Delsarte–Yudin and Cohn–Woo three-point bounds for 41 particles on the sphere S⁵ with the softened repulsion 1/(r² + 0.4)^(3/2)

N = 41 classical particles lie on the unit sphere in ℝ⁶, and r is the chord between two. The energy E sums 1/(r² + 0.4)^(3/2) over all 820 pairs, and E₀ is its minimum.

Bounds are rounded outwards (lower ones down, upper ones up). The percentages that pairs and triples leave or close come from the printed bounds, and shares of the slack are rounded so that they add up.

With t = x·y = 1 − r²/2, a pair has f(t) = 1/(2.4 − 2t)^(3/2). The zonal polynomials of S⁵ are P₁ = t, P₂ = (6t² − 1)/5, P₃ = (8t³ − 3t)/5, P₄ = (80t⁴ − 48t² + 3)/35, P₅ = (24t⁵ − 20t³ + 3t)/7, … By the addition theorem, each structure factor S_k = 1 + (2/41) Σ_pairs P_k(t) is a sum of squares. For h = Σ c_k P_k,
E = 840.5 c₀ − 20.5 h(1) + Σ_pairs (f − h) + 20.5 Σ_(k≥1) c_k S_k,
so E₀ ≥ 840.5 c₀ − 20.5 h(1) if h ≤ f and c₁, c₂, … ≥ 0.

Where should h touch f? The uniform moments are ⟨t^j⟩ = 0, 1/6, 0, 1/16, 0, … If S₁ to S_m vanished, a particle's 40 partners would have Σ t^j = 41⟨t^j⟩ − 1 = −1, 35/6, −1, 25/16, −1, … up to j = m. Rule m, the Gauss or Radau quadrature for these sums, puts w partners at each root t of a polynomial. As f's derivatives are nonnegative, its Hermite interpolant there is an h ≤ f. Each has c_k ≥ 0, and proves E₀ ≥ 20.5 Σ w f. The last column is the rule's own 1 + Σ w P_(m+1)(t), which no real configuration can make negative. All entries are calculated from the unrounded t and w.
m | polynomial | t (w) | f(t) | lower bound | S_(m+1)
1 | 40t + 1 | −1/40 (40) | 0.2608 | 213.8 | −7.0
2 | (t + 1)(234t − 29) | −1 (5.3), 0.124 (34.7) | 0.1083, 0.3167 | 237.0 | −6.8
3 | 204t² + 30t − 29 | −0.458 (17.47), 0.311 (22.53) | 0.1657, 0.4215 | 253.99 | −1.3
4 | (t + 1)(232t² + 2t − 29) | −1 (0.95), −0.358 (19.35), 0.349 (19.69) | 0.1083, 0.1818, 0.4506 | 256.163 | 0.13
At m = 5, 112t³ + 120t² − 12t − 15 has a root outside (−1, 1). Rule 4 has S₆ = 4.0, S₇ = −0.020, S₈ = 0.73, S₉ = 0.083, S₁₀ = 2.3. Imposing S_k ≥ 0 up to k = 18 gives 256.166.

For an explicit h of degree 4, round the nodes to −1, −0.35, −0.35, 0.35, 0.35 (doubled where h is tangent). Calculated unrounded and shown to 6 decimals, f's divided differences are
order 0: 0.108348, 0.183213, 0.183213, 0.451156, 0.451156
order 1: 0.115178, 0.177303, 0.382775, 0.796157
order 2: 0.095578, 0.293531, 0.590547
order 3: 0.146632, 0.424308
order 4: 0.205687
h = 0.108348 + 0.115178(t + 1) + 0.095578(t + 1)(t + 0.35) + 0.146632(t + 1)(t + 0.35)² + 0.205687(t + 1)(t + 0.35)²(t − 0.35)
= 0.266122 + 0.330797t + 0.391645t² + 0.424308t³ + 0.205687t⁴
= 0.344251 + 0.489913 P₁ + 0.429214 P₂ + 0.265193 P₃ + 0.089988 P₄.
Here f − h = (t + 1)(t + 0.35)²(t − 0.35)² f⁽⁵⁾(ξ)/120 ≥ 0, h(1) = 1.618559 and E₀ ≥ 256.16.

Could real particles follow rule 4? Call its shells A, B, C. The polynomials ℓ_a = Σ ℓ_ak P_k that are 1 on shell a and 0 on the others are 0.0481 + 0.01 P₁ + 0.9619 P₂, 0.4021 − 1.4331 P₁ − 1.8352 P₂, 0.5498 + 1.4231 P₁ + 0.8734 P₂. Sums of their products would be uniform averages, so a pair in shell c, at t, would carry 41 Σ ℓ_ak ℓ_bk P_k(t)/n_k − ℓ_a(1)δ_bc − ℓ_b(1)δ_ac triangles with the other sides a and b, where n_k = 1, 6, 20 counts harmonics. The table uses the unrounded t and ℓ, and takes each triangle on one of its sides.
ab on c | Gram determinant | count
AA on A | −4 | −0.049
AB on A | −1.844 | 0.138
AC on A | −0.423 | −0.137
BB on A | −0.512 | −0.499
BC on A | −7×10⁻⁵ | 19.715
CC on A | −0.488 | 0.116
BB on B | 0.524 | 7.021
BC on B | 0.711 | 11.358
CC on B | 0.541 | 7.366
CC on C | 0.719 | 11.449
The count is negative for AA on A, AC on A and BB on A. The count is positive, although a negative determinant forbids the triangle, for AB on A, BC on A and CC on A.

For three distinct particles x, y, z let u = x·y, v = x·z, p = y·z − uv and q = (1 − u²)(1 − v²). The zonal polynomials of the azimuths about x become Q₀ = 1, Q₁ = p, Q₂ = (5p² − q)/4, Q₃ = (7p³ − 3pq)/4, Q₄ = (21p⁴ − 14p²q + q²)/8, Q₅ = (33p⁵ − 30p³q + 5pq²)/8, … Averaged over triples, M_k[i, j] = 39⟨u^i v^j Q_k⟩ + ⟨u^(i+j) (1 − u²)^k⟩ is positive semidefinite, by the same addition theorem, and the Gram determinant requires q ≥ p². A semidefinite program adds this up to total degree D, and interval arithmetic verifies its bound.
D | moments | nearest shells t (w) with w > 0.06, uncertified | lower bound | seconds
8 | 40 | −1 (0.8), −0.94 (0.2), −0.36 (19.3), 0.35 (19.6) | 256.187 | 0.5
10 | 66 | −1 (0.9), −0.9 (0.1), −0.36 (18.8), −0.23 (0.6), 0.35 (19.6) | 256.216 | 0.9
12 | 101 | …, −0.68 (0.2), −0.38 (6.7), −0.34 (12.5), 0.19 (0.2), 0.35 (19.4) | 256.232 | 3.6
14 | 146 | …, −0.63 (0.3), −0.35 (19.1), −0.14 (0.1), 0.19 (0.3), 0.35 (19.3) | 256.240 | 4.0
16 | 203 | …, −0.37 (14.6), −0.28 (3.8), 0.05 (1.6), 0.36 (18.5), 0.45 (0.1) | 256.388 | 33

The best of 1000 numerical descents has, numerically, 5 kinds of site (10 + 10 + 10 + 10 + 1), with t from −0.998 to 0.405. Its verified energy gives 256.388 ≤ E₀ ≤ 256.790. Random positions average 298.01, so the correlation energy (the amount that the upper bound saves) is 41.22. Pairs alone leave 1.5% of the correlation energy. Triples close 3.4% of that at D = 8, 8.0% at D = 10, 10.6% at D = 12, 11.9% at D = 14 and 35.6% at D = 16, leaving 0.98%.

At D = 16 the gain over pairs (uncertified) falls to 53% without M₁, 76% without M₂ and 59% without M₃. It stays above 95% without any one of q ≥ p², M₀, M₄ and M₅. These tests don't cover the other constraints. S₁ to S₈ are 0, 0.00024, 0, 0.028, 0.25, 3.7, 0.11, 0.83 in the relaxed optimum (where 0 means under 10⁻⁴) and 3.6×10⁻⁶, 0.0016, 0.0069, 0.15, 0.12, 3.7, 0.11, 0.87 in the trial. On the trial, the certificate's slack comes from M₂ (36%), penalized triangles (33%), M₃ (13%), M₇ (9%), M₁ (7%) and smaller terms (2%).